Closed-form bounds for a benzenoid C₃₃H₁₉ radical of eight rings in the Hubbard model

The molecule is C₃₃H₁₉, with the SMILES [CH]1C=CC=C2C=C3C=C4C(=CC=C5C4=CC4=C6C(=CC7=CC=CC=C74)C=CC=C56)C=C3C=C12. Its 33 carbons, numbered in that order, have one π orbital each, and the 40 bonds are 1–2–…–25, 26–27–28–29, 30–31–32–33, 1–33, 5–33, 7–31, 9–14, 10–30, 13–29, 16–25, 17–29, 18–26 and 20–25. The Hamiltonian is H = −t Σ hᵢⱼ + U Σ nᵢ↑nᵢ↓, where hᵢⱼ = Σσ (c†ᵢσ cⱼσ + h.c.) hops along a bond. Here t = 1 and U = 3, so energies are in units of t.

We bracket E₀, the lowest energy of this finite lattice model with 33 π electrons, from the bond graph and its spectrum. Working figures are rounded, while bounds come from interval arithmetic.

Bounds are rounded outwards (lower ones down, upper ones up), and working figures to the nearest. Gaps and percentages come from the printed bounds.

The graph is bipartite, with the 17 atoms 1, 3, 5, 7, 9, 11, 13, 15, 17, 19, 21, 23, 25, 26, 28, 30 and 32 on one sublattice and 16 on the other, so by Lieb's theorem the ground state has spin 1/2. Its adjacency matrix A has one zero eigenvalue, and the others are ±x, where y = x² solves y¹⁶ − 40y¹⁵ + 719y¹⁴ − … + 3576 = 0. So x = 2.60120, 2.44372, 2.24255, 2.05517, 1.84298, 1.63113, 1.51550, 1.45301, 1.29570, 1.23527, 1.10864, 1, 0.91717, 0.83787, 0.67421 and 0.33541. Dropping the repulsion gives E₀ ≥ −2Σx ≥ −46.380.

At half filling the repulsion equals 1.5Σ(nᵢ − 1)². Give each atom all of its repulsion and half of each hop. Its d neighbours act as one orbital with hopping √d/2, so that star's lowest energy is 0.75 − √(0.5625 + d). With 19 of degree 2 and 14 of degree 3, E₀ ≥ −19×0.8508 − 14×1.1375 = −32.0902.

Langer and Mattis's bound splits H − 24.75 by spin, into two copies of Tσ + 0.75Σsᵢ(nᵢσ − ½), where Tσ is one spin's hopping and sᵢ = 2nᵢ,−σ − 1 = ±1 is conserved. With s the diagonal matrix of those signs, each is at least −½tr√(A² + 0.5625 − 0.75(As + sA)). Changing sign on one sublattice reverses only the last term, so by concavity it can be dropped:
E₀ ≥ 24.75 − tr√(A² + 0.5625) ≈ 24.75 − 2(2.7072 + 2.5562 + 2.3646 + 2.1877 + 1.9897 + 1.7953 + 1.6909 + 1.6352 + 1.4971 + 1.4451 + 1.3385 + 1.2500 + 1.1848 + 1.1245 + 1.0085 + 0.8216) − 0.75 = −29.1938, and the certified bound is E₀ ≥ −29.194.

For upper bounds, let the two spins fill the negative levels of −A with opposite staggered potentials ±Δ. At Δ = 0.8, with ω = √(x² + Δ²), each eigenvalue ±x contributes −x²/ω to the hopping energy and Δ/ω to the total staggered moment.

x | eigenvalues | ω | x²/ω | Δ/ω
2.60120 | 2 | 2.7214 | 2.4863 | 0.2940
2.44372 | 2 | 2.5713 | 2.3225 | 0.3111
2.24255 | 2 | 2.3810 | 2.1122 | 0.3360
2.05517 | 2 | 2.2054 | 1.9152 | 0.3627
1.84298 | 2 | 2.0091 | 1.6906 | 0.3982
1.63113 | 2 | 1.8168 | 1.4644 | 0.4403
1.51550 | 2 | 1.7137 | 1.3402 | 0.4668
1.45301 | 2 | 1.6587 | 1.2728 | 0.4823
1.29570 | 2 | 1.5228 | 1.1025 | 0.5253
1.23527 | 2 | 1.4717 | 1.0368 | 0.5436
1.10864 | 2 | 1.3671 | 0.8990 | 0.5852
1.00000 | 2 | 1.2806 | 0.7809 | 0.6247
0.91717 | 2 | 1.2170 | 0.6912 | 0.6574
0.83787 | 2 | 1.1585 | 0.6060 | 0.6905
0.67421 | 2 | 1.0462 | 0.4345 | 0.7647
0.33541 | 2 | 0.8675 | 0.1297 | 0.9222
0.00000 | 1 | 0.8000 | 0.0000 | 1.0000

The hopping energy is −40.5696, and the moment per atom is m = 0.53970. Each atom's double occupancy is (1 − mᵢ²)/4, and uneven moments only lower the total, so this spin-density wave's repulsion is at most 24.75(1 − m²) ≈ 17.5409, and E₀ ≤ −23.028. A self-consistent unrestricted determinant reaches −23.109, with |n↑ − n↓| = 0.63 (6, 19, 30, 32), 0.62 (8), 0.61 (15), 0.60 (1, 4, 11, 26), 0.59 (12, 21, 28), 0.58 (24), 0.57 (2, 3, 22, 23), 0.56 (27), 0.48 (9, 13, 14, 16, 25), 0.47 (7, 10, 29, 31) and 0.46 (5, 17, 18, 20, 33) on the atoms in brackets.

A product of singlets puts the six-electron ground state on the hexagons {1, 2, 3, 4, 5, 33}, {7, 8, 9, 10, 30, 31}, {13, 14, 15, 16, 17, 29} and {20, 21, 22, 23, 24, 25} (at most −4.4333 each) and the two-electron one on 11–12, 18–26 and 27–28 (1.5 − √6.25 = −1.0000 each), and leaves one electron on each of atoms 6, 19 and 32. The other 13 bonds average to zero, so E₀ ≤ −20.733.

With the unrestricted determinant, −29.194 ≤ E₀ ≤ −23.109, a gap of 26% of that state's binding energy from separate atoms. Redoing the closed-form constructions at other U gives:

U | E₀ ≥ | ≤ spin-density wave | ≤ product of singlets | gap to the best of these
0.5 | −42.603 | −42.257 | −34.397 | 0.82%
1 | −39.253 | −38.138 | −31.089 | 2.9%
2 | −33.643 | −29.984 | −25.345 | 12%
4 | −25.627 | −18.295 | −17.160 | 40%
8 | −16.715 | −9.758 | −9.608 | 71%
16 | −9.450 | −4.968 | −4.979 | 90%